Ground-state bootstrap of a double well coupled to two harmonic modes

On the whole of ℝ³, with ħ = 1, H = ½(p_x² + p_y² + p_z²) + V and
  V = 0.25(x² − 2)² + 0.5(y − x²/4)² + 3(z − x/2)².
Bound the ground energy E₀ on both sides.

Bounds, including derived ones, are rounded outwards (lower ones down, upper ones up). Widths, growth factors and percentages come from the printed numbers, and keep two significant digits.

Expanded, V = 0.28125x⁴ − 0.25x²y − 0.25x² − 3xz + 0.5y² + 3z² + 1. The ground state is invariant under (x, z) → (−x, −z). The partial derivatives of V are
  V_x = 1.125x³ − 0.5xy − 0.5x − 3z
  V_y = −0.25x² + y
  V_z = −3x + 6z
Stationarity, ⟨[H, O]⟩ = 0, gives
  O = xp_x: ⟨p_x²⟩ = 1.125⟨x⁴⟩ − 0.5⟨x²y⟩ − 0.5⟨x²⟩ − 3⟨xz⟩
  O = yp_y: ⟨p_y²⟩ = −0.25⟨x²y⟩ + ⟨y²⟩
  O = zp_z: ⟨p_z²⟩ = −3⟨xz⟩ + 6⟨z²⟩
  O = p_y: −0.25⟨x²⟩ + ⟨y⟩ = 0
  O = xp_z − zp_x: −1.125⟨x³z⟩ + 0.5⟨xyz⟩ − 3⟨x²⟩ + 6.5⟨xz⟩ + 3⟨z²⟩ = 0
So E₀ = ⟨ε⟩, with ε = 0.84375x⁴ − 0.625x²y − 0.5x² − 6xz + y² + 6z² + 1.

Every state has ⟨O†O⟩ ≥ 0, and the ground state also has ⟨O†[H, O]⟩ ≥ 0, as O cannot lower its energy. For O = ∂_x + W, with a polynomial W, these are ⟨P⟩ ≥ 0 and ⟨N⟩ ≥ 0, where
  P = xV_x + W² − W_x, N = ½V_xx − 2WV_x + 0.5|∇W|², and likewise in the other variables.

From below:
  O = ∂_x + 0.7x − z: P₁ = 1.125x⁴ − 0.5x²y − 0.01x² − 4.4xz + z² − 0.7
  O = ∂_y + 0.9y − 0.2x²: P₂ = 0.04x⁴ − 0.61x²y + 1.81y² − 0.9
  O = ∂_z − x + 2.1z: P₃ = x² − 7.2xz + 10.41z² − 2.1
  ε − 0.5P₁ − 0.5P₂ − 0.5P₃ = 0.26125x⁴ − 0.07x²y − 0.995x² − 0.2xz + 0.095y² + 0.295z² + 2.85
This equals 1.76 + Σ vᵀGv, where the positive pivots of G's Gaussian elimination show that it is a sum of squares:
  v = (y, x², 1), G = [0.095, −0.035, 0; −0.035, 0.26125, −0.5175; 0, −0.5175, 1.09], pivots ≈ 0.095, 0.25, 0.012
  v = (z, x), G = [0.295, −0.1; −0.1, 0.04], pivots ≈ 0.30, 0.0061
Hence E₀ ≥ 1.76.

Give weight 1 to x and weight 2 to y, z and each momentum. Both conditions, for all O up to a total weight, and stationarity, for products of two such O, form a semidefinite program in the moments. Its least and greatest ⟨H⟩ bound E₀, and its duals are checked exactly. The width between the bounds is relative to the zero-point energy, E₀ − min V ≈ 2.57.

constraints | free moments | lower | upper | width | seconds
⟨V⟩ with position moments only | 7 | 0 | none | — | 0.02
weight 2, without ⟨O†[H, O]⟩ ≥ 0 | 6 | 1.91 | none | — | 0.02
weight 2 (8 operators) | 6 | 1.91 | 2.76 | 0.33 | 0.05
weight 3 (14 operators) | 15 | 2.510 | 2.74 | 0.089 | 0.07
weight 4 (35 operators) | 33 | 2.567699 | 2.5700 | 9.0×10⁻⁴ | 0.4
weight 5 (56 operators) | 71 | 2.5677548 | 2.5677604 | 2.2×10⁻⁶ | 2
weight 6 (112 operators) | 117 | 2.56775665 | 2.56775666 | 3.9×10⁻⁹ | 19

Trial states give E₀ ≤ 2.84 (Hartree product) and E₀ ≤ 2.56775750 (24 oscillator states a variable). The bootstrap's upper bound passes the first at weight 2.

With constraints left out at weight 4, each bound's distance from the opposite end of the best interval, [2.56775665, 2.56775666], grows by the factor in brackets:

restriction | lower | upper
momenta appear in no product | 2.473 (×1600) | 2.76 (×86)
no product of two momenta | 2.5654 (×41) | 2.632 (×29)
no O above weight 2 mixes variables | 2.545 (×390) | 2.668 (×45)
⟨O†[H, O]⟩ ≥ 0 only to weight 3, stationarity kept | 2.531 (×640) | 2.74 (×77)
no O of weight 4 acts on x | 2.519 (×850) | 2.74 (×77)

The same constraints bound other means. The further columns are uncertified.

mean of | certified at weight 4 | a loose optimum at weight 2, without ⟨O†[H, O]⟩ ≥ 0 | Hartree product state
y | [0.29468, 0.29553] | 0.51 | 0.36
x² | [1.1787, 1.1822] | 2.05 | 1.44
y² | [0.60908, 0.60970] | 0.76 | 0.63
z² | [0.4464, 0.4476] | 0.66 | 0.50
x²y² | [0.8069, 0.8102] | not fixed | 0.91
y²z² | [0.2920, 0.2932] | not fixed | 0.31
xz | [0.5144, 0.5165] | 0.94 | 0.59
x⁴ | [2.668, 2.681] | 4.20 | 3.31
p_x² | [0.6328, 0.6374] | 0.36 | 0.98

The variance of x is at least 1.178, so the dipole sum rule makes its polarizability at least 4 × 1.178² ≥ 5.550. A Gaussian with variances 0.24, 0.5 and 0.2, centred at (−1.1, 0.36, −0.55), gives E₀ ≤ 2.861, above the best upper bound by 11% of the zero-point energy. The harmonic approximation min V + ½Σω, with min V ≈ 0 and ω ≈ 0.92, 1.77, 3.01, gives 2.85, which is provably too high.